Mean-field theory and entanglement in a compass model in a field on a triangle with a tail

Each site has a spin ½ with Pauli matrices X, Y, Z, and a string is a product of these. Is the lowest energy of a product of single-site states also a lower bound on the lowest eigenvalue E₀?
  (a) H = −Z₁Z₂ − X₁X₃ − Y₂Y₃ + Z₃Z₄ − 2X₁ − 2X₂ − 2X₃ − 2X₄
  (b) H = 4Z₁Z₂ + Y₁Y₃ + 4X₂X₃ + 4Z₃Z₄ − Y₁ − Y₂ − Y₃ − Y₄

Bounds are rounded outwards (lower ones down, upper ones up). Percentages come from the rounded numbers as printed.

(a) Such a product, with Bloch vectors (xᵢ, yᵢ, zᵢ), has the energy E = −z₁z₂ − x₁x₃ − y₂y₃ + z₃z₄ − 2x₁ − 2x₂ − 2x₃ − 2x₄. Each vector has length at most 1, so with one Lagrange multiplier for each site,
  L = 3(x₁² + z₁²) + 2(x₂² + y₂² + z₂²) + 3(x₃² + y₃² + z₃²) + 2(x₄² + z₄²) ≤ 10,
and completing the squares gives
  2E + L + 8 = 2(x₂ − 1)² + 2(x₄ − 1)² + (1/2)(2y₂ − y₃)² + (5/2)y₃² + (1/2)(−z₁ + 2z₂)² + (5/2)z₁² + (1/2)(z₃ + 2z₄)² + (5/2)z₃² + (1/3)(3x₁ − x₃ − 2)² + (8/3)(x₃ − 1)².
So every product of single-site states, and every mixture of them, has E ≥ −(10 + 8)/2 = −9.

Now allow entanglement, and start from the state with X₁ = X₂ = X₃ = X₄ = 1. With c = cos θ and s = sin θ, U = exp(iθG/2) has U†PU = cP + i·sPG if P anticommutes with G. Apply U in turn for
  G = Z₂Y₃, c₁ = 40/41, s₁ = −9/41
  G = Z₃Y₄, c₂ = 40/41, s₂ = −9/41
  G = Y₁Z₂, c₃ = 40/41, s₃ = 9/41
Only products of the fixed strings have nonzero means in the starting state, so ⟨Z₁Z₂⟩ = s₃ = 9/41, ⟨X₁X₃⟩ = c₁c₂c₃ = 64000/68921, ⟨Y₂Y₃⟩ = −s₁c₂c₃ = 14400/68921, ⟨Z₃Z₄⟩ = s₂ = −9/41, ⟨X₁⟩ = c₃ = 40/41, ⟨X₂⟩ = c₁c₃ = 1600/1681, ⟨X₃⟩ = c₁c₂ = 1600/1681, ⟨X₄⟩ = c₂ = 40/41. This gives ⟨H⟩ = −9/41 − 64000/68921 − 14400/68921 − 9/41 − 2·(40/41) − 2·(1600/1681) − 2·(1600/1681) − 2·(40/41) ≤ −9.2862. That is 3.2% deeper than the bound on products. So mean-field theory gives no lower bound, and every ground state is entangled.

On any set of mutually anticommuting strings P, Σ⟨P⟩² ≤ 1, because the operator Σ⟨P⟩P has the mean Σ⟨P⟩² and squares to that same number. These inequalities can be added with weights. The weighted sets
  4 × {Z₁Z₂, X₁}
  1 × {Z₁Z₂, X₁X₃, Y₂Y₃}
  4 × {Z₁Z₂, Y₂Y₃, X₂}
  1 × {X₁X₃, Y₂Y₃, Z₃Z₄}
  4 × {Y₂Y₃, Z₃Z₄, X₃}
  4 × {Z₃Z₄, X₄}
add up to 9⟨Z₁Z₂⟩² + 2⟨X₁X₃⟩² + 10⟨Y₂Y₃⟩² + 9⟨Z₃Z₄⟩² + 4⟨X₁⟩² + 4⟨X₂⟩² + 4⟨X₃⟩² + 4⟨X₄⟩² ≤ 18. By Cauchy–Schwarz, with each squared coupling divided by its coefficient in that sum,
  ⟨H⟩² ≤ 18·(1/9 + 1/2 + 1/10 + 1/9 + 4/4 + 4/4 + 4/4 + 4/4) = 434/5,
so all states have ⟨H⟩ ≥ −9.3167.

Hence −9.3167 ≤ E₀ ≤ −9.2862, a gap of 0.33% of the trial energy's depth below the spectrum's mean (at 0). Numerically (uncertified) E₀ ≈ −9.2938, so the lower bound has 75% of the slack.

(b) Here E = 4z₁z₂ + y₁y₃ + 4x₂x₃ + 4z₃z₄ − y₁ − y₂ − y₃ − y₄. With
  L = 4(y₁² + z₁²) + 5(x₂² + y₂² + z₂²) + 4(x₃² + y₃² + z₃²) + 5(y₄² + z₄²) ≤ 18,
we have
  2E + L + 4/5 = 4(x₂ + x₃)² + x₂² + 4(z₁ + z₂)² + z₂² + 4(z₃ + z₄)² + z₄² + (1/5)(5y₂ − 1)² + (1/5)(5y₄ − 1)² + (1/4)(4y₁ + y₃ − 1)² + (3/20)(5y₃ − 1)².
So every product of single-site states has E ≥ −(18 + 4/5)/2 = −47/5 = −9.4.

Now allow entanglement, and take these blocks side by side (unnormalized, with Z = 1 on ↑):
  |↑↑↑⟩ + i|↑↑↓⟩ − 4|↑↓↓⟩ + i|↓↑↑⟩ − 4|↓↑↓⟩ + |↓↓↑⟩ − i|↓↓↓⟩ on sites 1, 2 and 3, with ⟨Y₁⟩ = 18/37, ⟨Y₂⟩ = 14/37, ⟨Y₃⟩ = 8/37, ⟨Z₃⟩ = −31/37, ⟨Y₁Y₃⟩ = 2/37, ⟨Z₁Z₂⟩ = −29/37, ⟨X₂X₃⟩ = −18/37
  6|↑⟩ + i|↓⟩ on site 4, with ⟨Y₄⟩ = 12/37, ⟨Z₄⟩ = 35/37
A term's mean is the product of its parts' means in the blocks. This gives ⟨H⟩ = 4·(−29/37) + 2/37 + 4·(−18/37) + 4·(−31/37)·(35/37) − 18/37 − 14/37 − 8/37 − 12/37 ≤ −9.6026. That is 2.2% deeper than the bound on products, so the ground state is entangled.

The weighted sets
  1 × {Z₁Z₂, Y₁}
  2 × {Z₁Z₂, X₂X₃, Y₂}
  1 × {Z₁Z₂, Y₁Y₃, X₂X₃}
  2 × {X₂X₃, Z₃Z₄, Y₃}
  1 × {Y₁Y₃, X₂X₃, Z₃Z₄}
  1 × {Z₃Z₄, Y₄}
add up to 4⟨Z₁Z₂⟩² + 2⟨Y₁Y₃⟩² + 6⟨X₂X₃⟩² + 4⟨Z₃Z₄⟩² + ⟨Y₁⟩² + 2⟨Y₂⟩² + 2⟨Y₃⟩² + ⟨Y₄⟩² ≤ 8. By Cauchy–Schwarz,
  ⟨H⟩² ≤ 8·(16/4 + 1/2 + 16/6 + 16/4 + 1 + 1/2 + 1/2 + 1) = 340/3,
so all states have ⟨H⟩ ≥ −10.6459.

Hence −10.6459 ≤ E₀ ≤ −9.6026, a gap of 11% of the trial energy's depth below the spectrum's mean (at 0). Numerically E₀ ≈ −9.8319, so the lower bound has 78% of the slack.